Lowest level of a quantum-well structure with 350 meV barriers

In this cross-section the outer rectangles reach to infinity. The inner columns are 6, 6 and 8 nm wide, and the inner rows, from the top, 3 and 5 nm high.

  1   [2]   3    4    5
 [6]  [7]  [8]  [9] [10]
 11  [12] [13] [14] [15]
 16   17   18  [19]  20

Brackets mark the well material, with V = 0 and effective mass m = 0.067. Elsewhere V = 350 meV and m = 0.1. Bound the lowest level E of −∇·c∇ + V in the plane, where c = (38.1/m) meV·nm², and its binding energy below the continuum of the quantum wells. Then bound the probabilities of some well-occupied rectangles.

Bounds, including those on the binding energy and probabilities, are rounded outwards (lower ones down, upper ones up). Gaps, binding energies and the probabilities' ranges come from the printed bounds.

In meV and nm, c = 568.7 in the well and 381.0 outside. Motion along any one column or row costs at least that line's one-dimensional lowest level ε.

line | well widths | ε ≥
column 1, 6, 11, 16 | 3 nm | 147.6
column 2, 7, 12, 17 | unbounded | 0
column 3, 8, 13, 18 | 8 nm | 45.3
column 4, 9, 14, 19 | unbounded | 0
column 5, 10, 15, 20 | 8 nm | 45.3
row 1, 2, 3, 4, 5 | 6 nm | 67.4
row 6, 7, 8, 9, 10 | unbounded | 0
row 11, 12, 13, 14, 15 | unbounded | 0
row 16, 17, 18, 19, 20 | 8 nm | 45.3

The outermost lines put the continuum's edge between 45.391 and 45.392. With ε as the potential along the other axis, and the smaller c throughout, the adiabatic bound is E ≥ 17.9 by columns and 20.0 by rows. Hard walls around an 8 nm strip give E ≤ 568.7×π²/64 ≤ 87.8, too high to show binding.

Hersch's method gives each shared border its own number p, and adds p∫ψ² over that border to the energy on one side and −p∫ψ² on the other, which changes nothing in total. Each rectangle then separates into intervals with these Robin coefficients at their ends (c∂ψ/∂n + pψ = 0), and E is at least the lowest rectangle's level. The table gives each interval's two coefficients and its ground state, with rounded constants and coordinates measured within the rectangle, and adds up the exact levels, each rounded down.

rectangle | x ends: ground state | y ends: ground state | level ≥
1 | (open, −305): exp(0.801x) | (−155, open): exp(−0.407y) | 350 − 244.2 − 63.1 = 42.7
2 | (305, 145): sin(0.296x + 0.50) | (−90, open): exp(−0.158y) | 49.8 − 14.3 = 35.5
3 | (−145, −75): cosh(0.400(6−x) − 0.54) | (−310, open): exp(−0.814y) | 350 − 60.9 − 252.3 = 36.8
4 | (75, 30): cos(0.165x − 0.87) | (−350, open): exp(−0.919y) | 350 + 10.3 − 321.6 = 38.7
5 | (−30, open): exp(−0.0787x) | (−345, open): exp(−0.906y) | 350 − 2.4 − 312.5 = 35.1
6 | (open, −185): exp(0.325x) | (180, 155): cos(0.413y − 0.65) | −60.2 + 96.8 = 36.6
7 | (185, −25): sin(0.143x + 0.41) | (−5, 90): cos(0.205y + 0.043) | 11.6 + 23.8 = 35.4
8 | (25, −25): exp(0.0440x) | (−55, 310): sin(0.257(3−y) + 0.44) | −1.1 + 37.4 = 36.3
9 | (25, 40): cos(0.115x − 0.37) | (−75, 350): sin(0.231(3−y) + 0.36) | 7.4 + 30.3 = 37.7
10 | (−40, open): exp(−0.0703x) | (−60, 345): sin(0.260(3−y) + 0.41) | −2.9 + 38.4 = 35.5
11 | (open, −295): exp(0.774x) | (100, −180): cosh(0.475y + 0.62) | 350 − 228.5 − 85.9 = 35.6
12 | (295, −70): sin(0.0341x + 0.066) | (370, 5): sin(0.248y + 0.36) | 0.6 + 35.0 = 35.6
13 | (70, −50): sinh(0.0681x + 0.62) | (200, 55): cos(0.259y − 0.94) | −2.7 + 38.0 = 35.3
14 | (50, 55): cos(0.143x − 0.55) | (55, 75): cos(0.204y − 0.44) | 11.6 + 23.5 = 35.1
15 | (−55, open): exp(−0.0967x) | (220, 60): cos(0.268y − 0.96) | −5.4 + 40.8 = 35.4
16 | (open, −330): exp(0.866x) | (open, −100): exp(0.262y) | 350 − 285.9 − 26.3 = 37.8
17 | (330, 165): sin(0.347x + 0.38) | (open, −370): exp(0.971y) | 350 + 45.9 − 359.4 = 36.5
18 | (−165, −280): cosh(0.736x − 0.68) | (open, −200): exp(0.525y) | 350 − 206.3 − 105.0 = 38.7
19 | (280, 265): sin(0.266x + 0.50) | (open, −55): exp(0.0967y) | 40.2 − 5.4 = 34.8
20 | (−265, open): exp(−0.696x) | (open, −220): exp(0.577y) | 350 − 184.4 − 127.1 = 38.5

Hence E ≥ 34.8, set by rectangle 19. Subdividing tightens this. Each row below uses the optimal p on its grid for the lower bound, and Rayleigh–Ritz with piecewise biquadratic functions for the upper one. Those end in exponential tails.

parts per inner side | per open side | numbers p | lower | upper | gap/binding | time
1 | 1 | 31 | 35.55 | 47.62 | 162% | 5 ms
2 | 2 | 142 | 37.40 | 38.41 | 14% | 20 ms
4 | 4 | 604 | 37.77 | 37.98 | 2.8% | 40 ms
8 | 8 | 2488 | 37.899 | 37.950 | 0.69% | 0.3 s
16 | 17 | 10676 | 37.934 | 37.948 | 0.19% | 2.2 s

It binds by 7.443 to 7.458 meV (the table divides by the first), where the adiabatic bound allows 25.4 and the certificate 10.6.

Add a potential ±v where the ground state has probability P. As a trial state it gives E(±v) ≤ E ± vP, so with E ≤ 37.948, Hersch's lower bounds on E(+v) and E(−v) confine P.

place | v | E(+v) ≥ | E(−v) ≥ | proved range of P | best trial state
14 | 2 | 38.514 | 37.263 | 28.3% to 34.3% | 31.3%
19 | 2 | 38.352 | 37.391 | 20.2% to 27.9% | 23.9%
15 | 2 | 38.117 | 37.657 | 8.4% to 14.6% | 11.5%
13 | 5 | 38.338 | 37.398 | 7.8% to 11.0% | 9.3%
the barrier | 5 | 38.040 | 37.756 | 1.8% to 3.9% | 2.9%